18 free fermions in a polyomino of 13 squares

· A · · · ·
· B · · · ·
· C D · · ·
E F G H I J
· K L M · ·

A to M are unit squares. Spinless fermions fill the lowest 18 levels λₙ of the continuum −∇² in their union, which has hard walls. Bound each level and the total energy. How evenly do they spread?

Bounds are rounded outwards (lower ones down, upper ones up). Gaps and percentages come from the printed bounds.

With area 13, the Li–Yau bound on the sum is 2π×18²/13 ≥ 156.5. Cutting the region into rectangles, and freeing each side that isn't entirely wall, lowers every level. A rectangle's levels are π² times the sum of (half-waves/length)² along x and y:

piece | size | hard on | levels/π²
AB | 1×2 | left, right, top | 1 + (1/4)² = 17/16; 1 + (3/4)² = 25/16; too high: 1 + (5/4)² = 41/16
CD | 2×1 | left, right | (1/2)² + 0 = 1/4; 1 + 0 = 1; (1/2)² + 1 = 5/4; too high: 1 + 1 = 2
E | 1×1 | left, bottom, top | (1/2)² + 1 = 5/4; too high: (3/2)² + 1 = 13/4
FGHKLM | 3×2 | bottom | 0 + (1/4)² = 1/16; (1/3)² + (1/4)² = 25/144; (2/3)² + (1/4)² = 73/144; 0 + (3/4)² = 9/16; (1/3)² + (3/4)² = 97/144; (2/3)² + (3/4)² = 145/144; 1 + (1/4)² = 17/16; 0 + (5/4)² = 25/16; 1 + (3/4)² = 25/16; (1/3)² + (5/4)² = 241/144; too high: (4/3)² + (1/4)² = 265/144
IJ | 2×1 | right, bottom, top | (1/4)² + 1 = 17/16; (3/4)² + 1 = 25/16; too high: (5/4)² + 1 = 41/16

Hard partitions raise every level:

piece | size | levels/π²
ABC | 1×3 | 1 + (1/3)² = 10/9; 1 + (2/3)² = 13/9; 1 + 1 = 2; 1 + (4/3)² = 25/9; too high: 1 + (5/3)² = 34/9
D, E | 1×1 | 1 + 1 = 2; too high: 1 + 2² = 5
FGHKLM | 3×2 | (1/3)² + (1/2)² = 13/36; (2/3)² + (1/2)² = 25/36; (1/3)² + 1 = 10/9; 1 + (1/2)² = 5/4; (2/3)² + 1 = 13/9; 1 + 1 = 2; (4/3)² + (1/2)² = 73/36; (1/3)² + (3/2)² = 85/36; (2/3)² + (3/2)² = 97/36; (4/3)² + 1 = 25/9; too high: (5/3)² + (1/2)² = 109/36
IJ | 2×1 | (1/2)² + 1 = 5/4; 1 + 1 = 2; too high: (3/2)² + 1 = 13/4

Crouzeix–Raviart levels μₙ on triangles of diameter at most h give 1/λₙ ≤ 1/μₙ + (0.1893h)² (Liu). This proves λ₂₀ ≥ 26.8, which lets the Lehmann–Goerisch method turn 19 piecewise polynomial Ritz functions into lower bounds. Level by level, there are four lower bounds and two upper ones:

n | ≥ cut | ≥ enclosing 6×5 box | ≥ Liu | ≥ Lehmann | ≤ Ritz | ≤ partitioned
1 | 0.61 | 0.66 | 2.51 | 2.5382 | 2.5383 | 3.57
2 | 1.71 | 1.49 | 5.04 | 5.0961 | 5.0962 | 6.86
3 | 2.46 | 1.85 | 6.61 | 6.6976 | 6.6977 | 10.97
4 | 5.00 | 2.67 | 9.05 | 9.2009 | 9.2011 | 10.97
5 | 5.55 | 2.86 | 9.64 | 9.7686 | 9.7688 | 12.34
6 | 6.64 | 3.82 | 10.90 | 11.0308 | 11.0309 | 12.34
7 | 9.86 | 4.04 | 11.66 | 11.7797 | 11.7798 | 14.26
8 | 9.93 | 4.64 | 12.58 | 12.7498 | 12.7499 | 14.26
9 | 10.48 | 4.78 | 13.77 | 13.9616 | 13.9618 | 19.74
10 | 10.48 | 5.96 | 14.23 | 14.4867 | 14.4869 | 19.74
11 | 10.48 | 6.02 | 15.44 | 15.6893 | 15.6895 | 19.74
12 | 12.33 | 6.59 | 16.62 | 16.9074 | 16.9076 | 19.74
13 | 12.33 | 7.24 | 19.09 | 19.4443 | 19.4450 | 19.74
14 | 15.42 | 7.41 | 19.19 | 19.5517 | 19.5520 | 20.02
15 | 15.42 | 7.93 | 19.35 | 19.7391 | 19.7393 | 23.31
16 | 15.42 | 8.43 | 22.10 | 22.5853 | 22.5871 | 26.60
17 | 15.42 | 8.78 | 22.98 | 23.5338 | 23.5357 | 27.42
18 | 16.51 | 10.14 | 24.27 | 24.8679 | 24.8738 | 27.42

Below, bracketing sums the cut and partitioned columns, and the finer Liu row and the last row sum theirs. The other rows are separate runs. Rows with a polynomial degree use Lehmann–Goerisch and Ritz, on meshes that are plain or graded towards the re-entrant corners. Liu's totals are compared with the last upper bound.

method | size | total ≥ | total ≤ | gap/upper | time
bracketing | 5 and 5 pieces | 176 | 310 | 43% | –
Liu, h = 0.50 | 290 edges | 204.7 | – | 21% | 50 ms
Liu, h = 0.13 | 4904 edges | 255.0 | – | 1.8% | 0.5 s
degree 2 | 83 functions | no bound, as Ritz value 19 is 30.59 | 287.8 | – | 6 ms
degree 3 | 202 functions | 239 | 262 | 8.8% | 20 ms
degree 3, graded | 712 functions | 252.1 | 260.4 | 3.2% | 70 ms
degree 5, graded | 3496 functions | 259.628 | 259.642 | 0.0054% | 0.4 s

A uniform gas would have 1.38 particles per unit area. The trial determinant has these densities, uncertified:

   · 0.97    ·    ·    ·    ·
   · 1.20    ·    ·    ·    ·
   · 1.50 1.21    ·    ·    ·
1.01 1.92 2.03 1.58 1.32 1.07
   · 1.27 1.69 1.23    ·    ·